O(4) quantum rotors on the dimerized chain

Each site of the infinite dimerized chain (odd and even bonds alternate) has a unit vector n with 4 components, whose squared angular momentum L² has levels l(l + 2). A site has 1 odd bond and 1 even bond.
H = ½ Σ L_i² − 4 Σ_odd n_i·n_j − Σ_even n_i·n_j.
Bound the ground-state energy per site, e.

Bounds are rounded outwards (lower ones down, upper ones up). Gaps come from the printed bounds.

Write the coupling as −(5/2)n·γn, where the matrix γ has 0.8 on odd bonds and 0.2 on even bonds. Then −1 ≤ γ ≤ 1, and dropping L² gives e ≥ −5/2. Next give each bond the share |γ_ij| of its ends' kinetic energy. Its ground state is rotation invariant, and there it is |γ_ij| times the pendulum L² − 5 cos θ, with cos θ = n_i·n_j, which is tridiagonal on the zonal harmonics C_l, since cos θ C_l = ((l + 2)C_(l+1) + l C_(l−1))/(2l + 2). Its off-diagonal entries are negative, so putting any positive numbers in place of the C_l bounds it by the least ratio of a row's value to its C_l. Successive ratios C_l/C_(l−1) = 0.319, 0.181, 0.115, 0.0886, 1, 1, … give at least −1.598. The shares add up to ½ per site, so e ≥ −0.799.

Completing a square gives L_i² ≥ div F_i − F_i² for any tangent field F_i. For a matrix B = b(γ), let F_i be the part of (Bn)_i tangent to the sphere, and s = n_i·(Bn)_i. Then L_i² ≥ 3(B_ii − s) + s² − (Bn)_i², and s² − 3s ≥ −9/4. What is left of H is a quadratic form in unit vectors, which its extreme eigenvalue bounds, so
e ≥ (3/2) tr b − 9/8 − ½ max(b² + 5γ),
with the trace taken per site and the maximum over −1 ≤ γ ≤ 1. Closed walks, with steps u = 0.8 and v = 0.2, give tr γ² = u² + v² = 0.68, tr γ⁴ = u⁴ + 4u²v² + v⁴ = 0.5136 and tr γ⁶ = u⁶ + 9u⁴v² + 9u²v⁴ + v⁶ = 0.41888, while tr γ = tr γ³ = tr γ⁵ = 0.
b = 2.15 − 1.16γ has tr b = 2.15 and b² + 5γ = 4.6225 + 0.012γ + 1.3456γ² ≤ 5.981, so e ≥ −0.891.
b = 2.33 − 1.2γ − 0.26γ² has tr b = 2.1532 and b² + 5γ = 5.4289 − 0.592γ + 0.2284γ² + 0.624γ³ + 0.0676γ⁴ ≤ 5.76, so e ≥ −0.776.
b = 2.37 − 1.05γ − 0.34γ² − 0.18γ³ has tr b = 2.1388 and b² + 5γ = 5.6169 + 0.023γ − 0.5091γ² − 0.1392γ³ + 0.4936γ⁴ + 0.1224γ⁵ + 0.0324γ⁶ ≤ 5.64, so e ≥ −0.737.
The spherical model's b = √(5.37 − 5γ) has tr b ≥ 2.0828 by Gauss quadrature, so e ≥ −0.686.

From above, independent rotors with |ψ|² = exp(κ cos θ) have ⟨cos θ⟩ = m(κ) = I₂(κ)/I₁(κ) and energy (3/8)κm − (5/2)m². At κ = 2.7, m = 0.5330 and e ≤ −0.170. Let h = 5γn. The Jastrow state |ψ|² = exp(½β Σ n·h) has, by parts, the energy ((3/8)β − ½)⟨n·h⟩. Take β = 0.57. Its bonds are independent, so ⟨n·h⟩ = 4m(2.28) + m(0.57) ≥ 2.046, and e ≤ −0.585.

The table collects the lower bounds, by the degree of b. Gaps to −0.585 are relative to the best trial state's |e|, 0.585.
method | e ≥ | gap | seconds
single bonds | −0.799 | 37% | –
degree 1 | −0.891 | 52% | 0.01
degree 2 | −0.776 | 33% | 0.01
degree 3 | −0.737 | 26% | 0.01
degree 5 | −0.691 | 18% | 0.02
degree 8 | −0.687 | 17% | 0.06
square root | −0.686 | 17% | 0.2
So −0.686 ≤ e ≤ −0.585. Second-order perturbation theory gives −(1/2 × 16 + 1/2 × 1)/12 ≈ −0.708, below the proved floor. Spin waves give −5/2 + 3/2 × 1.936 ≈ 0.40, above a trial state.

With the coupling scaled, and the better lower bound's gap relative to the size of the upper bound:
factor | e ≥ (bonds) | e ≥ (square root) | e ≤ | state | gap
1/8 | −0.0162 | −0.0146 | −0.0110 | Jastrow | 33%
1/4 | −0.0638 | −0.0567 | −0.0435 | Jastrow | 30%
1/2 | −0.239 | −0.208 | −0.166 | Jastrow | 25%
2 | −2.316 | −2.014 | −1.804 | Jastrow | 12%
4 | −5.93 | −5.32 | −4.88 | Jastrow | 9.0%
16 | −31.19 | −29.52 | −28.08 | Jastrow | 5.1%